Barta's bound for the Heisenberg model on a 12-site fragment of the triangular lattice

For 12 spins 1/2, H = Σ Sᵢ·Sⱼ over 13 bonds: 1–2, 1–3, 2–4, 3–6, 4–5, 4–7, 6–7, 6–9, 7–10, 8–9, 9–11, 10–12, 11–12. Bound the lowest energy E with total Sᶻ = 0, and the step from E to the lowest energy with Sᶻ = 1.

Bounds are rounded outwards (lower ones down, upper ones up) unless marked “about”. Errors and the step's range come from the printed bounds.

Rotating the sublattice {1,4,6,8,10,11} by π about z (Marshall) makes every exchange element −1/2, so E ≥ min Hψ/ψ for any ψ > 0 on the 924 configurations with 6 spins down. By Lieb–Mattis the ground state has spin (6 − 6)/2 = 0, so E is its energy. If a counts antiparallel bonds, ψ = 1 has Hψ/ψ = 3.25 − a. As a is at most 13 and averages 13×2×6×6/(12×11) = 78/11, −9.75 ≤ E ≤ −3.840.

Take ψ = tᵃ with t = 1.35. Exchanging an antiparallel bond's spins adds −½t^(the change in a) to the diagonal energy. The worst configuration at each a:
a | configurations | down spins of the worst | Hψ/ψ
13 | 2 | {1,4,6,8,10,11} | −3.25 − ½(6t⁻² + 4t⁻³ + 3t⁻⁴) ≥ −6.161
11 | 18 | {1,5,6,8,10,11} | −2.25 − ½(t² + 1 + t⁻¹ + 5t⁻² + 2t⁻³ + t⁻⁴) ≥ −5.961
10 | 50 | {2,3,4,9,10,11} | −1.75 − ½(6 + 2t⁻¹ + 2t⁻²) ≥ −6.040
9 | 136 | {1,4,7,8,10,11} | −1.25 − ½(t⁴ + 4 + 2t⁻¹ + 2t⁻²) ≥ −6.201
8 | 172 | {1,4,6,7,9,11} | −0.75 − ½(t³ + 2t² + t + 1 + t⁻¹ + 2t⁻²) ≥ −5.897
7 | 192 | {2,3,5,6,9,11} | −0.25 − ½(t⁴ + 2t² + 2 + t⁻¹ + t⁻²) ≥ −5.378
6 | 186 | {2,4,6,7,9,11} | 0.25 − ½(2t³ + 4t²) ≥ −5.856
5 | 110 | {2,4,6,7,8,9} | 0.75 − ½(3t³ + 2t²) ≥ −4.764
4 | 44 | {2,4,5,8,9,11} | 1.25 − ½(2t⁴ + 2t²) ≥ −3.895
3 | 14 | {1,2,3,6,8,9} | 1.75 − ½(t⁴ + 2t³) ≥ −2.372
So E ≥ −6.201. Raising t worsens the row a = 9, and lowering it a = 13. Numerically, those values of a hold 22% and 17% of the true state's weight.

For comparison, H is the sum of the stars of 1, 2 and 3 bonds around {1,4,6,8,10,11}, with the minima −(1 + 2)/4, −(2 + 2)/4 and −(3 + 2)/4, so E ≥ −0.75 − 3×1 − 2×1.25 = −6.25.

The eigenvector certifies −5.45807 ≤ E ≤ −5.45806. Barta's and Rayleigh's bounds, each optimized, with parameters counted after symmetry and errors relative to that upper end:
  tᵃ (1 parameter): −6.185 (13%) and −5.245 (3.9%)
  a factor per bond (7 parameters): −5.898 (8.1%) and −5.341 (2.1%)
  + pairs at distance 2 (16 parameters): −5.783 (6.0%) and −5.391 (1.2%)
  + all pairs (30 parameters, 0.2 s): −5.623 (3.0%) and −5.430 (0.51%)
Rayleigh's best t is about 1.583, and at its unrounded value Barta's bound is about −8.7.

With 5 spins down, such functions give [−5.412, −5.205]. So by them alone the singlet–triplet gap lies between −5.412 + 5.43 = 0.018 and −5.205 + 5.623 = 0.418. That sector's eigenvector certifies [−5.21899, −5.21898], and the two eigenvectors narrow the difference to [0.23907, 0.23909].